Cutting an eight-site piece of the triangular lattice into fragments: lower bounds in the Hubbard model

The sites, with one orbital each, lie on a triangular grid:

 1   2
   3   4   5   6
         7   8

The 12 nearest-neighbour bonds are 1–2–3–4–5–6, 7–8, 1–3, 2–4, 4–7, 5–7, 5–8 and 6–8. The Hamiltonian is H = −t Σ hᵢⱼ + U Σ nᵢ↑nᵢ↓, where hᵢⱼ = Σσ (c†ᵢσ cⱼσ + h.c.) hops along a bond. Here t = 1 and U = 4, so energies are in units of t.

We bound E₀, the lowest energy of this finite lattice model with six electrons, using interacting pieces of at most five sites.

Bounds are rounded outwards (lower ones down, upper ones up), unless marked “about”. Gaps and percentages come from the printed numbers.

From above, the best determinant found, which breaks spin symmetry with |n↑ − n↓| up to 0.69, gives −7.768 and a Lanczos vector of spin 0 over 3136 determinants gives E₀ ≤ −8.749, with a hopping energy of −10.7. For a lower bound, put xᵢ = nᵢ − 1 and qᵢ = xᵢ²/2. Since Σxᵢ = −2, the on-site terms equal 4Σqᵢ − 4, and any multiple μ(Σxᵢ + 2) can be subtracted. If H is cut into pieces, E₀ is at least the sum of their lowest eigenvalues, each taken over all electron numbers N and spins S (Anderson's bound).

Start with the stars (a site and its neighbours). A piece that lies inside a larger one is dropped. Each term is shared equally among those of the three pieces that contain it. Here μ = −1.2, which leaves a constant of −1.6.

piece | how many | N, S | energy ≥
−(h₁₂ + h₁₃) − 0.5(h₂₃ + h₂₄ + h₃₄) + 4q₁ + 2(q₂ + q₃) + (4/3)q₄ + 1.2x₁ + 0.6(x₂ + x₃) + 0.4x₄ | 1 | 3, 1/2 | −2.436
−0.5(h₂₃ + h₂₄ + h₃₄ + h₄₅ + h₄₇ + h₅₇) + 2(q₂ + q₃ + q₅ + q₇) + (4/3)q₄ + 0.6(x₂ + x₃ + x₅ + x₇) + 0.4x₄ | 1 | 4, 0 | −2.183
−0.5(h₄₅ + h₄₇ + h₅₇) − (h₅₆ + h₅₈ + h₆₈ + h₇₈) + (4/3)q₄ + 2(q₅ + q₇) + 4(q₆ + q₈) + 0.4x₄ + 0.6(x₅ + x₇) + 1.2(x₆ + x₈) | 1 | 4, 0 | −3.562

So E₀ ≥ −1.6 − 2.436 − 2.183 − 3.562 = −9.781. The pieces' ground states disagree: ⟨h₅₇⟩ is 0.66 in {4, 5, 6, 7, 8} but 1.35 in {2, 3, 4, 5, 7} (the symmetry-averaged trial state has 1.01), and ⟨q₄⟩ is 0.060 in {1, 2, 3, 4} but 0.227 in {2, 3, 4, 5, 7} (the trial state has 0.170). Moving a little of a term to the piece where it contributes the higher energy raises the sum.

The next table tunes the shares, then adds a free-electron piece that spans the whole graph (its minimum is −Σ|one-electron levels|), and then lets overlapping pieces trade terms Sᵢ·Sⱼ, xᵢxⱼ and longer hops that cancel in the sum. Each entry has its own tuned μ.

pieces | how many | sites in each | equal | tuned | free piece | trades | gap/hopping energy | seconds
bonds | 12 | 2 | −15.532 | −15.136 | −10.745 | −10.745 | 19% | 0.9
stars | 3 | 4–5 | −9.737 | −9.128 | −9.128 | −9.038 | 2.7% | 1.7
connected triples | 16 | 3 | −13.327 | −12.160 | −10.450 | −10.004 | 12% | 2.6
triangles | 5 | 3 | −12.411 | −12.278 | −10.452 | −10.452 | 16% | 0.7
connected sets of four | 20 | 4 | −12.311 | −9.436 | −9.430 | −9.289 | 5.0% | 6.8
fused triangles (joined in pairs where they share a bond) | 3 | 4 | −9.933 | −9.485 | −9.457 | −9.399 | 6.1% | 0.6

For the stars, the three steps remove 62%, 0% and 9% of the equal shares' gap. Without the free piece, the tuned bonds, connected triples and triangles do worse than simply dropping U, which gives about −11.85.

Here is a whole certificate on the stars, with the shares from the column “trades” rounded. Here μ = −1.07, which leaves a constant of −1.86. A piece's slack is its mean in the trial state less its bound.

piece | copies | N, S | energy ≥ | slack
−0.94(h₁₂ + h₁₃) − 0.04h₁₄ − 0.44h₂₃ − 0.5(h₂₄ + h₃₄) + 4q₁ + 2.95(q₂ + q₃) − 0.24q₄ + 1.01x₁ + 0.64(x₂ + x₃) − 0.21x₄ + 0.61x₂x₃ − 0.22(x₂x₄ + x₃x₄) + 0.14S₂·S₃ + 0.34(S₂·S₄ + S₃·S₄) | 1 | 4, 0 | −1.961 | 0.050
−0.58h₂₃ − 0.39(h₂₄ + h₃₄) − 0.1(h₂₅ + h₃₅) − 0.01(h₂₇ + h₃₇) − 0.17h₄₅ − 0.34h₄₇ − 0.31h₅₇ + 1.05(q₂ + q₃) + 3.47q₄ + 0.62q₅ + 1.01q₇ + 0.41(x₂ + x₃) + 1.18x₄ + 0.19x₅ + 0.56x₇ − 0.61x₂x₃ + 0.22(x₂x₄ + x₃x₄) + 0.51x₄x₅ + 0.91x₄x₇ − 0.13x₅x₇ − 0.14S₂·S₃ − 0.34(S₂·S₄ + S₃·S₄) − 0.3S₄·S₅ + 0.45S₄·S₇ − 0.22S₅·S₇ | 1 | 2, 0 | −1.463 | 0.126
−0.58h₄₅ − 0.09h₄₆ − 0.66h₄₇ − 0.12h₄₈ − 0.88h₅₆ − 0.69h₅₇ − 0.84h₅₈ − 1.03h₆₈ − 0.99h₇₈ + 0.77q₄ + 3.38q₅ + 4(q₆ + q₈) + 2.99q₇ − 0.13x₄ + 0.58x₅ + 1.05x₆ + 0.51x₇ + 1.03x₈ − 0.51x₄x₅ − 0.91x₄x₇ + 0.13x₅x₇ + 0.3S₄·S₅ − 0.45S₄·S₇ + 0.22S₅·S₇ | 1 | 3, 1/2 | −2.817 | 0.066
−0.06(h₁₂ + h₁₃) + 0.04h₁₄ + 0.02h₂₃ − 0.11(h₂₄ + h₃₄) + 0.1(h₂₅ + h₃₅) + 0.01(h₂₇ + h₃₇) − 0.25h₄₅ + 0.09h₄₆ + 0.12h₄₈ − 0.12h₅₆ − 0.16h₅₈ + 0.03h₆₈ − 0.01h₇₈ + 0.06x₁ + 0.02(x₂ + x₃ + x₆) + 0.23x₄ + 0.3x₅ + 0.04x₈ | 1 | free | −0.970 | 0.079

So E₀ ≥ −1.86 − 1.961 − 1.463 − 2.817 − 0.970 = −9.071. The slacks add up to 0.321, which is this certificate's gap up to rounding, and 39% of that lies in the piece on {2, 3, 4, 5, 7}. The best entry in the table of all the cuts gives −9.038 ≤ E₀ ≤ −8.749.